A spin-8 Bose gas with collision energies 4, 5, 0, 2, 4, 1, 5, 5, 5: bounds for all particle numbers

N bosons of spin f = 8 share one spatial mode, so each has 17 states. With n_F the number of pairs of total spin F = 0, 2, 4, 6, 8, 10, 12, 14, 16,
H = 4 n₀ + 5 n₂ + 2 n₆ + 4 n₈ + n₁₀ + 5 n₁₂ + 5 n₁₄ + 5 n₁₆.
Bound the ground-state energy E_N for every N, and the energy per pair e = lim 2E_N/N².

Bounds are rounded outwards (lower ones down, upper ones up), and the certificate's constant and x_F terms down. Gaps and percentages come from the printed numbers, and pair fractions are rounded to sum to 1.

The energy per pair is linear in the fractions x_F of pairs with each F, and any condensate bounds it from above. In one Zeeman state the x_F are squared Clebsch–Gordan coefficients, and the energies are about 5 for |8⟩, 5 for |7⟩, 5 for |6⟩, 3.895 for |5⟩, 4.192 for |4⟩, 3.858 for |3⟩, 3.436 for |2⟩, 3.841 for |1⟩ and 3.847 for |0⟩. The lowest has x = (0, 0, 630/4199, 756/7429, 2772/28405, 2288/22287, 25025/215441, 2002/13547, 88088/310155). Among all superpositions of two Zeeman states, the following have the two lowest interior minima. The state √p |5⟩ + √(1 − p) |−2⟩ has at most (4031/1035) p² + 3.4363 (1 − p)² + 5.2526 p(1 − p), which is at most 3.121 at p = 0.39. The state √p |7⟩ + √(1 − p) |−5⟩ has at most 5 p² + (4031/1035) (1 − p)² + 3.9617 p(1 − p), which is at most 3.153 at p = 0.388. Varying all 17 amplitudes gives e ≤ 2.943, with x ≈ (0, 0.0001, 0.1640, 0.0080, 0.0864, 0.2819, 0.0389, 0.2799, 0.1408).

For k = 1, …, 16, the rank-k multipole's square, N + 2 Σ R_k(F) n_F with the 6j symbol R_k(F) = 17{8 8 F; 8 8 k}, isn't negative. So G_k = Σ R_k(F) x_F ≥ −1/(N − 1), which tends to 0. Minimizing over the x_F under such conditions bounds e from below. Start from e ≥ 0 at x₄ = 1, and each time impose the violated one that gains most. Only the closest runners-up are named, and bounds come from the unrounded minima.
1. G₁ = (−72 x₀ − 69 x₂ − 62 x₄ − 51 x₆ − 36 x₈ − 17 x₁₀ + 6 x₁₂ + 33 x₁₄ + 64 x₁₆)/72 is −31/36 there. Imposing G₁ ≥ 0 gives e ≥ 1.839, at x₁₀ = 64/81 and x₁₆ = 17/81. In its place, G₆ (which was −0.42) would give 1.188, G₈ (which was −0.28) would give 0.834 and G₁₄ (which was −0.29) would give 0.810.
2. G₉ = (−17480 x₀ + 5175 x₂ + 690 x₄ − 3915 x₆ + 5084 x₈ − 5309 x₁₀ + 5110 x₁₂ + 2761 x₁₄ + 64 x₁₆)/17480 is −0.239 there. Imposing G₉ ≥ 0 gives e ≥ 2.408, at x₄ ≈ 0.465, x₁₀ ≈ 0.066 and x₁₆ ≈ 0.469. In its place, G₅ (which was −0.23) would give 2.151, G₁₀ (which was −0.096) would give 2.131 and G₆ (which was −0.057) would give 2.099.
3. G₁₄ ≈ x₀ − 0.182 x₂ − 0.2851 x₄ + 0.3483 x₆ + 0.2886 x₈ + 0.0667 x₁₀ + 0.0055 x₁₂ + 0.0001 x₁₄ + 5×10⁻⁷ x₁₆ is −0.128 there. Imposing G₁₄ ≥ 0 gives e ≥ 2.833, at x₄ ≈ 0.231, x₈ ≈ 0.181, x₁₀ ≈ 0.207 and x₁₆ ≈ 0.381. In its place, G₁₁ (which was −0.16) would give 2.732.
4. G₁₁ = (−78660 x₀ + 38985 x₂ − 29325 x₄ + 25845 x₆ − 25074 x₈ + 19861 x₁₀ + 17561 x₁₂ + 1721 x₁₄ + 16 x₁₆)/78660 is −0.091 there. Imposing G₁₁ ≥ 0 gives e ≥ 2.908, at x₄ ≈ 0.178, x₈ ≈ 0.110, x₁₀ ≈ 0.273, x₁₂ ≈ 0.146 and x₁₆ ≈ 0.293. In its place, G₈ (which was −0.087) would give 2.895.
5. G₆ = (136344 x₀ + 33787 x₂ − 57638 x₄ − 14231 x₆ + 48156 x₈ − 12701 x₁₀ − 29146 x₁₂ + 47489 x₁₄ + 10816 x₁₆)/136344 is −0.070 there. Imposing G₆ ≥ 0 gives e ≥ 2.925, at x₄ ≈ 0.167, x₈ ≈ 0.097, x₁₀ ≈ 0.286, x₁₂ ≈ 0.076, x₁₄ ≈ 0.184 and x₁₆ ≈ 0.190. In its place, G₈ (which was −0.056) would give 2.924.
All 16 now hold. As Σ x_F = 1,
4 x₀ + 5 x₂ + 2 x₆ + 4 x₈ + x₁₀ + 5 x₁₂ + 5 x₁₄ + 5 x₁₆ ≥ 2.9251 + 2.289 G₁ + 5.842 G₉ + 2.565 G₁₄ + 0.9509 G₁₁ + 0.2348 G₆ + 7.357 x₀ + 2.4763 x₂ + 0.8233 x₆,
so for every N, 2.9251 N(N − 1) − 11.8817 N ≤ 2E_N ≤ 2.943 N(N − 1). This certificate is rounded.

Unrounded, the best condensate has, for k ≤ 8, G₁ ≈ 0, G₂ ≈ 0, G₃ ≈ 0.016, G₄ ≈ 0.0050, G₅ ≈ 0, G₆ ≈ 0.034, G₇ ≈ 0.25, G₈ ≈ 0.036. With its energy rounded up to 2.943, the excess of 0.0179 over 2.9251 comes from the certificate's terms (multiplier times value in the unrounded state), led by 0.2348·0.0345 for G₆ (45%), 0.8233·0.00803 for x₆ (37%) and 5.842·0.000325 for G₉ (11%). The other 7% is rounding and smaller terms.

Any q of the bosons have at least the q-particle ground energy, so that energy per pair also bounds e. It can be taken for the plain H, or after subtracting the best multiples of the G_k.
q | levels | e ≥, plain | e ≥, with G_k | gap | time
2 | 9 | 0.000 | 2.925 | 2.1% | 3 ms
3 | 41 | 1.189 | 2.925 | 2.1% | 0.3 s
4 | 177 | 1.768 | 2.925 | 2.1% | 0.7 s
Gaps are shares of 193/51 − 2.943, the gain over the mean pair energy. So 2.925 ≤ e ≤ 2.943. With the energy capped at that upper bound, the linear program proves that the optimal condensate has x₀ ≤ 0.003 and a spin per boson, √(72 G₁), of at most 0.75.

At finite N, the bounds on E_N are:
N | ≥ (same certificate) | ≥ (linear program at this N) | ≤ (diagonalization) | ≤ (condensate)
4 | −6.3 | 5.0 | 10.7 | 17.7
5 | −0.5 | 10.8 | 20.2 | 29.5
6 | 8.2 | 20.2 | 33.4 | 44.2
8 | 34.3 | 46.2 | 67.8 | 82.5